Lowest level of a pentomino with attractive, hard and free walls

A · ·
B C D
E · ·

In the union of these 5 unit squares, a particle has the energy ∫|∇ψ|² + ∮αψ², so that ∂ψ/∂n + αψ = 0 on the boundary. Here α = 0 (free, or Neumann) along the top of CD and the right of D; α = ∞ (hard, ψ = 0) along the left of ABE, the right of E and the top of A; and α = −0.5 on every other wall. Bound the lowest eigenvalue λ, in the continuum, and decide its sign. Which shared edges matter most to the lower bound?

Bounds are rounded outwards (lower ones down, upper ones up). Gaps and losses come from the printed numbers.

Along a straight run of squares, the energy per unit probability is at least the lowest level of an interval with the same length and end coefficients.

direction | runs | length | α at the ends | level ≥
along x | A | 1 | −0.5, ∞ | 1.358
along x | BCD | 3 | 0, ∞ | 0.274
along x | E | 1 | ∞, ∞ | 9.869
along y | ABE | 3 | −0.5, ∞ | −0.185
along y | C, D | 1 | −0.5, 0 | −0.596

No square's two runs are cheaper than C's, so slicing gives λ ≥ −0.322.

From above, try a piecewise bilinear ψ with these corner values:

 0  0  ·  ·
 0  3  9 12
 0  0 12 16
 0  0  ·  ·

Summed over A to E, ∫|∇ψ|² = (36 + 36 + 522 + 148 + 0)/6 = 371/3 and ∫ψ² = (36 + 36 + 1548 + 5476 + 0)/36 = 1774/9. The integral of ψ² is 745/3 where α = −0.5. So λ ≤ −9/3548 ≤ −0.002536.

Hersch's method gives each shared edge its own number p, and adds p∫ψ² over that edge to the energy on one side and −p∫ψ² on the other, which changes nothing in total. Each square then separates into intervals with these Robin coefficients at their ends (α at walls), and λ is at least the lowest square's level. The table gives each interval's two coefficients and its ground state, with rounded constants and coordinates measured within the square, and adds up the exact levels, each rounded down.

square | x ends: ground state | y ends: ground state | level ≥
A | (∞, −0.5): sin(1.17x) | (−1.47, ∞): sinh(1.24(1−y)) | 1.358 − 1.550 = −0.192
B | (∞, −1.91): sinh(1.81x) | (3.15, 1.47): sin(1.76y + 0.51) | −3.278 + 3.090 = −0.188
C | (1.91, −0.45): sin(0.633x + 0.32) | (−0.5, 0): cosh(0.772(1−y)) | 0.400 − 0.596 = −0.196
D | (0.45, 0): cos(0.624(1−x)) | (−0.5, 0): cosh(0.772(1−y)) | 0.389 − 0.596 = −0.207
E | (∞, ∞): sin(πx) | (−0.5, −3.15): cosh(3.17y − 0.16) | 9.869 − 10.021 = −0.152

Hence λ ≥ −0.207, set by D. Subdividing tightens this. Each row below uses the optimal p on its grid for the lower bound, and Rayleigh–Ritz with piecewise biquadratic functions for the upper one. The best trial state's kinetic energy is 0.534. Graded parts grow as 1:3:5:… from both ends.

parts per side | numbers p | functions | lower | upper | gap/kinetic energy | time
1 | 4 | 21 | −0.203 | −0.114 | 17% | 9 ms
2 equal | 28 | 83 | −0.196 | −0.129 | 13% | 20 ms
4 graded | 136 | 327 | −0.175 | −0.144 | 5.8% | 30 ms
8 graded | 592 | 1295 | −0.164 | −0.150 | 2.6% | 80 ms
16 graded | 2464 | 5151 | −0.1580 | −0.1522 | 1.1% | 0.3 s

The attraction pulls λ below zero, which the bilinear trial state is the first to prove.

The undivided squares give −0.2023 with optimal p. Here one edge at a time is held at p = 0, a plain Neumann cut, and the others are re-optimized.

edge | size of its best p | λ ≥ | loss
B–C | 1.91 | −0.5956 | 0.3933
C–D | 0.45 | −0.5956 | 0.3933
B–E | 3.16 | −0.2536 | 0.0513
A–B | 1.47 | −0.2390 | 0.0367

The largest p, 3.16 at B–E, isn't the most needed: its two squares hold 1.2% of the best trial state, and those of B–C hold 27%.